Pairing of 12 active electrons in shells of a cubic grain: quasi-spin bounds

Above five frozen levels, the model keeps five levels at ε = 0, 3, 4, 5, 7 (in model units), with room for Ω = 6, 3, 3, 3, 6 time-reversed pairs. All 12 electrons are paired (seniority 0). With p_j pairs in level j, and S₊ = Σ S_j₊ creating a pair in any state,
H = 6 p₂ + 8 p₃ + 10 p₄ + 14 p₅ − G S₊S₋, G = 0.5.
Bound the lowest energy E in this sector.

Bounds are rounded outwards (lower ones down, upper ones up), and the terms that go into them to the safe side. Gaps come from the printed numbers, unless stated otherwise.

The levels are quasi-spins 3, 3/2, 3/2, 3/2, 3, with S_j₊S_j₋ = p_j(Ω_j − p_j + 1). The Fermi sea p = (6, 0, 0, 0, 0) gives E ≤ 0 − 0.5·(6·1) = −3. The total quasi-spin is ≤ 21/2, so its Casimir gives S₊S₋ ≤ 6·16 = 96 and E ≥ 0 − 0.5·96 = −48. The state φ that attains 96 fills each level to 2/7, and has energy (2/7)·156 − 48 ≤ −3.42.

Schur complement. The state φ draws 6 of 21 places without replacement, so its energy variance is (6·15/20)·[1776/21 − (156/21)²] ≤ 132.245. Orthogonal to φ the quasi-spin is ≤ 19/2, so S₊S₋ ≤ 5·15 and H ≥ 0 − 0.5·75 = −37.5. With φ's energy rounded down, the lower root of (−3.429 − E)(−37.5 − E) = 132.245 gives E ≥ −41.02.

Cauchy–Schwarz. With weights w = 0.35, 0.17, 0.16, 0.13, 0.19 of sum 1, S₊S₋ ≤ Σ S_j₊S_j₋/w_j, so H ≥ Σ f_j(p_j) with convex f_j:
f₁ = −(0.5/0.35) p(7 − p), increments −8.57, −5.71, −2.86, 0, 2.86, 5.71
f₂ = 6 p − (0.5/0.17) p(4 − p), increments −2.82, 3.06, 8.94
f₃ = 8 p − (0.5/0.16) p(4 − p), increments −1.38, 4.88, 11.13
f₄ = 10 p − (0.5/0.13) p(4 − p), increments −1.54, 6.15, 13.85
f₅ = 14 p − (0.5/0.19) p(7 − p), increments −1.79, 3.47, 8.74, 14.00, 19.26, 24.53
The 6 smallest increments end at −1.54 (next: −1.38) and give p = (3, 1, 0, 1, 1), so E ≥ −17.143 − 2.824 + 0 − 1.539 − 1.79 ≥ −23.30.

Barta. No off-diagonal element of H is positive, so E is at least the least local energy Hψ/ψ of any ψ > 0. With the amplitude Π x_j^p_j on each placement of the 6 pairs, Hψ/ψ = Σ 2ε_j p_j − G[6 + (Σ p_j/x_j)(Σ (Ω_j − p_j) x_j)]. For x = 1, 0.488, 0.421, 0.365, 0.293, the five lowest of the 165 fillings p and the highest are
(0, 3, 0, 3, 0): 48 − 0.5·(6 + 14.367·9.021) ≥ −19.81
(0, 3, 1, 2, 0): 46 − 0.5·(6 + 14.003·8.965) ≥ −19.77
(0, 2, 1, 3, 0): 50 − 0.5·(6 + 14.693·9.088) ≥ −19.77
(0, 0, 3, 3, 0): 54 − 0.5·(6 + 15.3451·9.222) ≥ −19.76
(0, 3, 3, 0, 0): 42 − 0.5·(6 + 13.274·8.853) ≥ −19.76
(3, 0, 0, 0, 3): 42 − 0.5·(6 + 13.239·7.701) ≥ −11.98
So E ≥ −19.81.

Two-level pieces. Write H as a sum of four pieces, each with one step of the spectrum and a share of G, so that E is at least the sum of their minima. With q pairs above level k, a piece is tridiagonal in q, for two quasi-spins that Perron–Frobenius makes maximal.
k | piece | quasi-spins | q | lowest ≥
1 | 6 q − 0.285 S₊S₋ | 3, 15/2 | 0 to 6 | −8.071
2 | 2 q − 0.09 S₊S₋ | 9/2, 6 | 0 to 6 | −4.136
3 | 2 q − 0.065 S₊S₋ | 6, 9/2 | 0 to 6 | −3.649
4 | 4 q − 0.06 S₊S₋ | 15/2, 3 | 0 to 6 | −3.923
Piece 1 has diagonal (−1.71, −1.125, 0.6, 3.465, 7.47, 12.615, 18.9) and off-diagonal −0.285·(√90, √280, √468, 24, √550, √360). Shifted by 8.071, its pivots are 6.36, 5.80, 4.75, 3.53, 2.28, 1.13, 1.0 > 0.
Piece 2 has diagonal (−2.16, −1.33, −0.14, 1.41, 3.32, 5.59, 8.22) and off-diagonal −0.09·(√288, √550, √720, √756, √640, √378). Shifted by 4.136, its pivots are 1.98, 1.63, 1.26, 0.900, 0.650, 1.75, 11 > 0.
Piece 3 has diagonal (−2.73, −1.185, 0.62, 2.685, 5.01, 7.595, 10.44) and off-diagonal −0.065·(√378, √640, √756, √720, √550, √288). Shifted by 3.649, its pivots are 0.919, 0.726, 0.545, 0.478, 2.30, 10.2, 14 > 0.
Summing all four, E ≥ −19.78.

The projected BCS state (S₁₊ + 0.49 S₂₊ + 0.4 S₃₊ + 0.33 S₄₊ + 0.25 S₅₊)⁶|0⟩/6! has a squared norm of about 59.9, the t⁶ coefficient of (1 + t)⁶ (1 + 0.2401 t)³ (1 + 0.16 t)³ (1 + 0.1089 t)³ (1 + 0.0625 t)⁶. It has ⟨p⟩ ≈ 3.75, 0.790, 0.567, 0.405, 0.487 and, from unrounded values, Σ 2ε_j⟨p_j⟩ ≤ 20.143 and ⟨S₊S₋⟩ ≥ 72.226, so E ≤ 20.143 − 0.5·72.226 ≤ −15.970. Barta's least and greatest local energies Hψ/ψ for a converged ψ > 0 (165 components, 20 ms) give −16.007 ≤ E ≤ −16.006, with ⟨p⟩ ≈ 3.77, 0.781, 0.559, 0.410, 0.479. That upper bound is a gain of 13.006 on the sea, of which this projected state misses 0.28%.

The column G = 0.5 gives the gap from each lower bound above to −16.006, as a share of that gain. The other two use their own gains, and retuned, unrounded bounds.
method | G = 0.125 | G = 0.5 | G = 2 | time
Casimir | 5350% | 246% | 30% | <1 ms
Schur | 5506% | 192% | 7.0% | <1 ms
Cauchy–Schwarz | 0.75% | 56% | 32% | 30 ms
Barta | 380% | 29% | 0.78% | 40 ms
two-level pieces | 98% | 29% | 0.97% | 50 ms